Pairing of 42 active electrons in levels of a periodic 6×6 tight-binding lattice: quasi-spin bounds

The model keeps five levels at ε = 0, 1, 2, 3, 4 (in model units), with room for Ω = 1, 4, 4, 4, 10 time-reversed pairs. All 42 electrons are paired (seniority 0). With p_j pairs in level j, and S₊ = Σ S_j₊ creating a pair in any state,
H = 2 p₂ + 4 p₃ + 6 p₄ + 8 p₅ − G S₊S₋, G = 0.5.
Bound the lowest energy E in this sector.

Bounds are rounded outwards (lower ones down, upper ones up), and the terms that go into them to the safe side. Gaps come from the printed numbers, unless stated otherwise.

The levels are quasi-spins 1/2, 2, 2, 2, 5, with S_j₊S_j₋ = p_j(Ω_j − p_j + 1). The Fermi sea p = (1, 4, 4, 4, 8) gives E ≤ 112 − 0.5·(1·1 + 4·1 + 4·1 + 4·1 + 8·3) = 93.5. The total quasi-spin is ≤ 23/2, so its Casimir gives S₊S₋ ≤ 21·3 = 63 and E ≥ 112 − 0.5·63 = 80.5. The state φ that attains 63 fills each level to 21/23, and has energy (21/23)·128 − 31.5 ≤ 85.37.

Hole pairs as bosons. The full levels have Σ 2ε_jΩ_j = 128, and S₊S₋ = S₋S₊ + 19. Since Ω_j − p_j ≥ S_j₋S_j₊/Ω_j, Cauchy–Schwarz shows that each of the 2 missing pairs takes away at most z, for any z > 8 with G Σ Ω_j/(z − 2ε_j) ≤ 1. At z = 17.566 that sum is 0.5·(1/17.566 + 4/15.566 + 4/13.566 + 4/11.566 + 10/9.566) < 1, so E ≥ 128 − 9.5 − 2·17.566 ≥ 83.36.

Schur complement. The state φ draws 21 of 23 places without replacement, so its energy variance is (21·2/22)·[864/23 − (128/23)²] ≤ 12.588. Orthogonal to φ the quasi-spin is ≤ 21/2, so S₊S₋ ≤ 20·2 and H ≥ 112 − 0.5·40 = 92. With φ's energy rounded down, the lower root of (85.369 − E)(92 − E) = 12.588 gives E ≥ 83.82.

Two-level pieces. Write H as a sum of four pieces, each with one step of the spectrum and a share of G, so that E is at least the sum of their minima. With q pairs above level k, a piece is tridiagonal in q, for two quasi-spins that Perron–Frobenius makes maximal.
k | piece | quasi-spins | q | lowest ≥
1 | 2 q − 0.005 S₊S₋ | 1/2, 11 | 20 to 21 | 39.694
2 | 2 q − 0.115 S₊S₋ | 5/2, 9 | 16 to 18 | 25.286
3 | 2 q − 0.175 S₊S₋ | 9/2, 7 | 12 to 14 | 14.144
4 | 2 q − 0.205 S₊S₋ | 13/2, 5 | 8 to 10 | 4.942
Piece 1 has diagonal (39.695, 41.79) and off-diagonal −0.005·(√42). Shifted by −39.694, its pivots are 0.00100, 1.0 > 0.
Piece 2 has diagonal (25.905, 29.17, 32.895) and off-diagonal −0.115·(√170, 12). Shifted by −25.286, its pivots are 0.619, 0.252, 0.050 > 0.
Piece 3 has diagonal (16.125, 18.65, 21.875) and off-diagonal −0.175·(√234, √224). Shifted by −14.144, its pivots are 1.98, 0.889, 0.010 > 0.
Summing all four, E ≥ 84.066.

Barta. No off-diagonal element of H is positive, so E is at least the least local energy Hψ/ψ of any ψ > 0. With the amplitude Π x_j^p_j on each placement of the 21 pairs, Hψ/ψ = Σ 2ε_j p_j − G[21 + (Σ p_j/x_j)(Σ (Ω_j − p_j) x_j)]. For x = 1, 0.8858, 0.772, 0.6581, 0.5443, the five lowest of the 14 fillings p and the highest are
(1, 4, 2, 4, 10): 120 − 0.5·(21 + 32.5567·1.544) ≥ 84.3662
(1, 2, 4, 4, 10): 124 − 0.5·(21 + 32.88952·1.7716) ≥ 84.3664
(0, 3, 4, 4, 10): 126 − 0.5·(21 + 33.01845·1.8858) ≥ 84.3669
(1, 4, 4, 4, 8): 112 − 0.5·(21 + 31.47292·1.0886) ≥ 84.3692
(1, 4, 4, 2, 10): 116 − 0.5·(21 + 32.10832·1.3162) ≥ 84.3695
(0, 4, 4, 4, 9): 120 − 0.5·(21 + 32.31015·1.5443) ≥ 84.5517
So E ≥ 84.3662.

The projected BCS state (S₁₊ + 0.88 S₂₊ + 0.77 S₃₊ + 0.65 S₄₊ + 0.54 S₅₊)²¹|0⟩/21! has a squared norm of about 9.61×10⁻⁶, the t²¹ coefficient of (1 + t) (1 + 0.7744 t)⁴ (1 + 0.5929 t)⁴ (1 + 0.4225 t)⁴ (1 + 0.2916 t)¹⁰. It has ⟨p⟩ ≈ 0.964, 3.81, 3.76, 3.66, 8.80 and, from unrounded values, Σ 2ε_j⟨p_j⟩ ≤ 115.06209 and ⟨S₊S₋⟩ ≥ 61.31815, so E ≤ 115.06209 − 0.5·61.31815 ≤ 84.4031. Barta's least and greatest local energies Hψ/ψ for a converged ψ > 0 (14 components, 10 ms) give 84.4028 ≤ E ≤ 84.4029, with ⟨p⟩ ≈ 0.963, 3.81, 3.75, 3.67, 8.80. That upper bound is a gain of 9.0971 on the sea, of which this projected state misses 0.0022%.

The column G = 0.5 gives the gap from each lower bound above to 84.4029, as a share of that gain. The other two use their own gains, and retuned, unrounded bounds.
method | G = 0.125 | G = 0.5 | G = 2 | time
Casimir | 220% | 43% | 9.7% | <1 ms
bosons | 28% | 11% | 8.5% | 0.1 s
Schur | 202% | 6.4% | 0.081% | <1 ms
two-level pieces | 30% | 3.7% | 0.28% | 70 ms
Barta | 3.5% | 0.40% | 0.024% | 20 ms